Casimir inequalities for a spin-1 Heisenberg strip with three sites, five squares and one pendant spin per cell

Each cell n ∈ ℤ has spins aₙ, bₙ and cₙ of length 1 (ħ = 1), and

H = Σₙ [2 (aₙ·bₙ + aₙ·cₙ + cₙ·aₙ₊₂ + cₙ·cₙ₊₁) + aₙ·aₙ₊₁].

Bound the ground-state energy per cell, e, in exact rationals by adding angular momenta.

Bounds and percentage ranges are rounded outwards (lower ends down, upper ends up). The gap and percentages come from the printed bounds.

Averaged over n, let x = ⟨aₙ·bₙ⟩, y = ⟨aₙ·cₙ + cₙ·aₙ₊₂⟩/2, z = ⟨aₙ·aₙ₊₁⟩ and u = ⟨cₙ·cₙ₊₁⟩, so that e = 2x + 4y + z + 2u. A block here is two groups of spins, with one coupling inside each and one between them. The pairs in a group of total length A add up to [A(A + 1) − Σs(s + 1)]/2, and groups of lengths A ≥ B have a scalar product in [−B(A + 1), AB]. A block's lowest level, averaged over its images under the lattice's symmetries, is a linear inequality on the means, and a linear program combines these.

Single bonds give x ≥ −2, y ≥ −2, z ≥ −2 and u ≥ −2, so e ≥ −4 − 8 − 2 − 4 = −18.

Blocks of three spins:
- a₁·(b₁ + c₁) ≥ −1×(2 + 1), so x + y ≥ −3 (the last optimum had −4).
- a₁·(b₁ + a₂) ≥ −1×(2 + 1), so x + z ≥ −3 (was −4).
- c₁·(a₁ + a₃) ≥ −1×(2 + 1), so y ≥ −3/2 (was −2).
- c₂·(c₁ + c₃) ≥ −1×(2 + 1), so u ≥ −3/2 (was −2).
Then e = (x + y) + (x + z) + 3y + 2u ≥ −3 − 3 − 9/2 − 3 = −27/2 = −13.5. An optimal point is x = −3/2, y = −3/2, z = −3/2, u = −3/2.

Blocks of four spins:
- a₃·(c₁ + b₃ + c₃) ≥ −1×(3 + 1), so x + 2y ≥ −4 (was −9/2).
- a₂·(a₁ + b₂ + a₃) ≥ −1×(3 + 1), so x + 2z ≥ −4 (was −9/2).
- c₂·(c₁ + a₂ + c₃) ≥ −1×(3 + 1), so y + 2u ≥ −4 (was −9/2).
Then e = (3/2)(x + 2y) + (1/2)(x + 2z) + (y + 2u) ≥ −6 − 2 − 4 = −12. An optimal point is x = −4/3, y = −4/3, z = −4/3, u = −4/3. Such blocks of five or six gain nothing in x, y, z and u alone.

All two-group blocks of up to six among nine consecutive spins (ordered a₁, b₁, c₁, a₂, …), with 18 unknowns, stay at −12.

From above, take products of blocks in which two groups at full length are coupled to their least total spin. The projection theorem gives the moments, and a bond between blocks has their product. Periods of 1, 2 and 3 cells were searched.
- Single spins, repeated every two cells: point a₁, b₂, c₂ up and b₁, c₁, a₂ down. Then x = −1, y = −1, z = −1 and u = −1, so e ≤ −9.
- Pairs: nothing lower was found.
- Up to five spins: nothing lower was found.

Numerically, weighted clusters of 8 spins certify e ≥ −11.176 (0.2 s for the best cluster tried), and a matrix-product state of bond dimension 32 certifies e ≤ −10.670 (2 s). The gap between the rational bounds −12 and −9 is 3.00, about 28% of |e| ≈ 10.670. By the numerical bounds, the rational lower bound's own error is 27 to 45% of that gap.

The matrix-product state has x = −1.4061, y = −1.1344, z = −0.9503 and u = −1.1853 (uncertified). Its excess over −12, which includes its own error, is the sum of each inequality's slack times its multiplier:

inequality | slack | multiplier | product
x + 2y ≥ −4 | 0.3251 | 3/2 | 0.4877
x + 2z ≥ −4 | 0.6933 | 1/2 | 0.3467
y + 2u ≥ −4 | 0.4950 | 1 | 0.4950

These products, from the rounded means, add up to 1.3294.

With coupling J on the x, y and u bonds, e = Jx + 2Jy + z + Ju. Other blocks then matter too:
- a₂·(a₁ + a₃) ≥ −1×(2 + 1), so z ≥ −3/2.
- a₂·(a₁ + c₂ + a₃) ≥ −1×(3 + 1), so y + 2z ≥ −4.
- a₃·(c₁ + a₂ + c₃ + a₄) ≥ −1×(4 + 1), so y + z ≥ −5/2.
- c₂·(c₁ + a₂ + c₃ + a₄) ≥ −1×(4 + 1), so y + u ≥ −5/2.
- a₂·(a₁ + b₂ + c₂ + a₃) ≥ −1×(4 + 1), so x + y + 2z ≥ −5.

J | optimal x, y, z, u | e ≥
0 to 1/2 | −1, −1, −3/2, −3/2 | −3/2 − (9/2)J
1/2 to 4 | −2, −1, −1, −3/2 | −1 − (11/2)J